A Robin wall in a quartic potential

(a) A particle on x > 0, with ψ′(0) = −3ψ(0), has H = −d²/dx² + V with V = 4x⁴ − x² − x/4 (ħ²/2m = 1). Enclose its lowest energy E₀.
(b) As in (a), with V = 4x⁴ − x² − 2x.
(c) As in (a), with V = 4x⁴ − x² − 4x.

Bounds are rounded outwards (lower ones down, upper ones up). Gaps and percentages come from the rounded numbers as printed.

(a) The energy is ∫(ψ′² + Vψ²) − 3ψ(0)². Completing the square with any W gives ∫((ψ′ + Wψ)² + Uψ²), with U = V + W′ − W², plus a boundary term. The boundary term is (W(0) − 3)ψ(0)², so W(0) = 3 gives E₀ ≥ inf U.

For W = 3, U = 4x⁴ − x² − x/4 − 9, and
  U + 229/25 = 4x⁴ − x² − x/4 + 4/25 = 4(x² − 1/6)² + (1/3)(x − 3/8)² + 29/14400 ≥ 0
so E₀ ≥ −229/25 = −9.16.

With W = 3 + ax, inf U is largest near a = −0.0740. For W = 3 − 2x/25, U = 4x⁴ − x² − x/4 − 2/25 − (4x²/625 − 12x/25 + 9), and
  U + 109/12 = 4x⁴ − 629x²/625 + 23x/100 + 1/300 = x(x − 3/10)²(4x + 12/5) + 46x²/625 + 7x/500 + 1/300 ≥ 0
so E₀ ≥ −109/12 > −9.0834.

Upper bound. In this form of the energy a trial state needs no condition at 0. Take ψ = (1 + x/2)φ with φ = e^(−7x/2), so that ψ′/φ = −7x/4 − 3. Averaging over the normalized φ², ⟨xⁿ⁺¹⟩/⟨xⁿ⟩ = (n + 1)/7, so ⟨x⟩ = 1/7, ⟨x²⟩ = 2/49, ⟨x³⟩ = 6/343, ⟨x⁴⟩ = 24/2401, ⟨x⁵⟩ = 120/16807 and ⟨x⁶⟩ = 720/117649. Then
  norm = ⟨x²/4 + x + 1⟩ = 1/98 + 1/7 + 1 = 113/98
  kinetic = ⟨49x²/16 + 21x/2 + 9⟩ = 1/8 + 3/2 + 9 = 85/8
  potential = ⟨x⁶ + 4x⁵ + 15x⁴/4 − 17x³/16 − 5x²/4 − x/4⟩ = 720/117649 + 480/16807 + 90/2401 − 51/2744 − 5/98 − 1/28 = −31207/941192
Also ψ(0)²/∫φ² = 7, so E₀ ≤ (85/8 − 31207/941192 − 21)/(113/98) < −9.0265.

So −9.0834 ≤ E₀ ≤ −9.0265, a gap of 45% of the height above the sum of min V and the bare contact level (0.126). Numerically (uncertified) E₀ ≈ −9.03169. On the same scale the lower bounds −9.1600 and −9.0834 miss it by 102% and 41%, and the upper by 4.1%.

(b) The boundary term is (W(0) − 3)ψ(0)², so W(0) = 3 gives E₀ ≥ inf U.

For W = 3, U = 4x⁴ − x² − 2x − 9, and
  U + 81/8 = 4x⁴ − x² − 2x + 9/8 = x(x − 1/2)²(4x + 4) + 2(x − 3/4)² ≥ 0
so E₀ ≥ −81/8 = −10.125.

With W = 3 + ax, inf U is largest near a = −0.372. For W = 3 − 11x/30, U = 4x⁴ − x² − 2x − 11/30 − (121x²/900 − 11x/5 + 9), and
  U + 760/81 = 4x⁴ − 1021x²/900 + x/5 + 13/810 = (x − 1/3)²(4x² + 8x/3 + 13/90) + 49x²/900 ≥ 0
so E₀ ≥ −760/81 > −9.3828.

Upper bound. Take ψ = φ = e^(−3x), so that ψ′/φ = −3. Averaging over the normalized φ², ⟨xⁿ⁺¹⟩/⟨xⁿ⟩ = (n + 1)/6, so ⟨x⟩ = 1/6, ⟨x²⟩ = 1/18 and ⟨x⁴⟩ = 1/54. Then
  kinetic = 9
  potential = ⟨4x⁴ − x² − 2x⟩ = 2/27 − 1/18 − 1/3 = −17/54
Also ψ(0)²/∫φ² = 6, so E₀ ≤ (9 − 17/54 − 18) = −503/54 < −9.3148.

So −9.3828 ≤ E₀ ≤ −9.3148, a gap of 9.4% of the height above the sum of min V and the bare contact level (0.722). Numerically (uncertified) E₀ ≈ −9.32185. On the same scale the lower bounds −10.1250 and −9.3828 miss it by 111% and 8.4%, and the upper by 0.98%.

(c) The boundary term is (W(0) − 3)ψ(0)², so W(0) = 3 gives E₀ ≥ inf U.

For W = 3, U = 4x⁴ − x² − 4x − 9, and
  U + 34/3 = 4x⁴ − x² − 4x + 7/3 = 4(x² − 1/2)² + 3(x − 2/3)² ≥ 0
so E₀ ≥ −34/3 > −11.334.

With W = 3 + ax, inf U is largest near a = −0.727. For W = 3 − 11x/15, U = 4x⁴ − x² − 4x − 11/15 − (121x²/225 − 22x/5 + 9), and
  U + 146/15 = 4x⁴ − 346x²/225 + 2x/5 = 4x²(x − 1/3)² + (8/3)x(x − 3/8)² + 4x²/225 + x/40 ≥ 0
so E₀ ≥ −146/15 > −9.734.

Upper bound. Take ψ = (1 + x/10)φ with φ = e^(−3x), so that ψ′/φ = −3x/10 − 29/10. Averaging over the normalized φ², ⟨xⁿ⁺¹⟩/⟨xⁿ⟩ = (n + 1)/6, so ⟨x⟩ = 1/6, ⟨x²⟩ = 1/18, ⟨x³⟩ = 1/36, ⟨x⁴⟩ = 1/54, ⟨x⁵⟩ = 5/324 and ⟨x⁶⟩ = 5/324. Then
  norm = ⟨x²/100 + x/5 + 1⟩ = 1/1800 + 1/30 + 1 = 1861/1800
  kinetic = ⟨9x²/100 + 87x/50 + 841/100⟩ = 1/200 + 29/100 + 841/100 = 1741/200
  potential = ⟨x⁶/25 + 4x⁵/5 + 399x⁴/100 − 6x³/25 − 9x²/5 − 4x⟩ = 1/1620 + 1/81 + 133/1800 − 1/150 − 1/10 − 2/3 = −3707/5400
Also ψ(0)²/∫φ² = 6, so E₀ ≤ (1741/200 − 3707/5400 − 18)/(1861/1800) = −53900/5583 < −9.654.

So −9.734 ≤ E₀ ≤ −9.654, a gap of 4.8% of the height above the sum of min V and the bare contact level (1.67). Numerically (uncertified) E₀ ≈ −9.6638. On the same scale the lower bounds −11.334 and −9.734 miss it by 100% and 4.2%, and the upper by 0.59%.